The Neumann gap of a polyomino of 18 squares

· · A · · · · ·
· · B · · · · ·
· C D E F · · ·
· · G H I J K L
M N O P · · · ·
· Q R · · · · ·

With ∂ψ/∂n = 0 on the boundary of these 18 unit squares, the continuum −∇² has λ₁ = 0. Bound λ₂. Where does the comparison with a graph lose?

Bounds are rounded outwards (lower ones down, upper ones up). Widths come from the printed bounds.

Let m be the mean of ψ on a square. Over adjacent pairs, Σ(m − m′)² ≤ ∫|∇ψ|², and the variance within the squares is at most ∫|∇ψ|²/π². Adding the variances between and within them gives 1/λ₂ ≤ 1/a + 1/π², where a is the gap of the squares' graph Laplacian.

Dropping EH, FI, HP and QR leaves a tree. Join every pair of squares by its path. By Cauchy–Schwarz, 18/a is at most the largest total length of the paths through one link.

link | smaller side | sizes | each side's summed distances to it | total length
GH | HIJKL | 5, 13 | 10, 26 | 5×13 + 13×10 + 5×26 = 325
DG | ABCDEF | 6, 12 | 7, 28 | 6×12 + 12×7 + 6×28 = 324
GO | MNOPQR | 6, 12 | 7, 28 | 6×12 + 12×7 + 6×28 = 324
HI | IJKL | 4, 14 | 6, 39 | 4×14 + 14×6 + 4×39 = 296
IJ | JKL | 3, 15 | 3, 53 | 3×15 + 15×3 + 3×53 = 249
NO | MNQ | 3, 15 | 2, 42 | 3×15 + 15×2 + 3×42 = 201
JK | KL | 2, 16 | 1, 68 | 2×16 + 16×1 + 2×68 = 184
BD | AB | 2, 16 | 1, 44 | 2×16 + 16×1 + 2×44 = 136
DE | EF | 2, 16 | 1, 44 | 2×16 + 16×1 + 2×44 = 136
KL | L | 1, 17 | 0, 84 | 17 + 84 = 101
AB | A | 1, 17 | 0, 60 | 17 + 60 = 77
EF | F | 1, 17 | 0, 60 | 17 + 60 = 77
MN | M | 1, 17 | 0, 58 | 17 + 58 = 75
NQ | Q | 1, 17 | 0, 58 | 17 + 58 = 75
CD | C | 1, 17 | 0, 46 | 17 + 46 = 63
OP | P | 1, 17 | 0, 46 | 17 + 46 = 63
OR | R | 1, 17 | 0, 46 | 17 + 46 = 63

So a ≥ 18/325 and λ₂ ≥ 0.0550. The full Laplacian has the diagonal (1, 2, 1, 4, 3, 2, 3, 4, 3, 2, 2, 1, 1, 3, 4, 2, 2, 2). With 0.138 taken off it, the pivots are 0.862, 0.702, 0.862, 1.28, 2.08, 1.38, 1.68, 1.86, 0.731, 0.494, −0.164, 6.97, 0.862, 1.70, 2.80, 1.46, 1.12, 0.014. Only K's is negative, so a > 0.138 and λ₂ ≥ 0.136. From above, try a bilinear ψ with these corner values:

 ·  · −4 −4  ·  ·  ·  ·  ·
 ·  · −3 −3  ·  ·  ·  ·  ·
 · −3 −3 −2  2  3  ·  ·  ·
 · −3 −3 −2  2  6 14 19 21
−9 −8 −5 −3  0  8 14 19 21
−9 −8 −7 −5 −3  ·  ·  ·  ·
 · −8 −7 −7  ·  ·  ·  ·  ·

Summed from A to R, ∫|∇ψ|² = (6 + 4 + 0 + 6 + 96 + 60 + 28 + 88 + 232 + 304 + 150 + 24 + 6 + 34 + 48 + 76 + 6 + 16)/6 = 592/3, ∫ψ² = (444 + 274 + 324 + 228 + 48 + 408 + 394 + 64 + 688 + 4120 + 9876 + 14412 + 2604 + 1780 + 924 + 310 + 2028 + 1528)/36 = 20227/18 and ∫ψ = 5/4. Without its mean, ψ gives λ₂ ≤ 0.176. On triangles of diameter h, Crouzeix–Raviart elements with Liu's correction, and conforming linear ones, give these lower and upper bounds:

h | edges | lower | upper | width/upper | time
1 | 123 | 0.147 | 0.175 | 16% | 10 ms
1/2 | 462 | 0.154 | 0.166 | 7.2% | 30 ms
1/4 | 1788 | 0.1580 | 0.1622 | 2.6% | 60 ms
1/8 | 7032 | 0.1592 | 0.1609 | 1.1% | 0.4 s (also bounding λ₃ to λ₆)

Test each step on an accurate normalized trial state, of energy 0.1600 (uncertified). Its Σ(m − m′)² is 0.139, which is 87% of that energy. Its means carry 98.8% of the norm, and their Rayleigh quotient on the graph is 0.141, against a ≈ 0.139. The largest jumps in m are 0.20 at IJ, 0.17 at JK, 0.14 at HI and 0.092 at KL.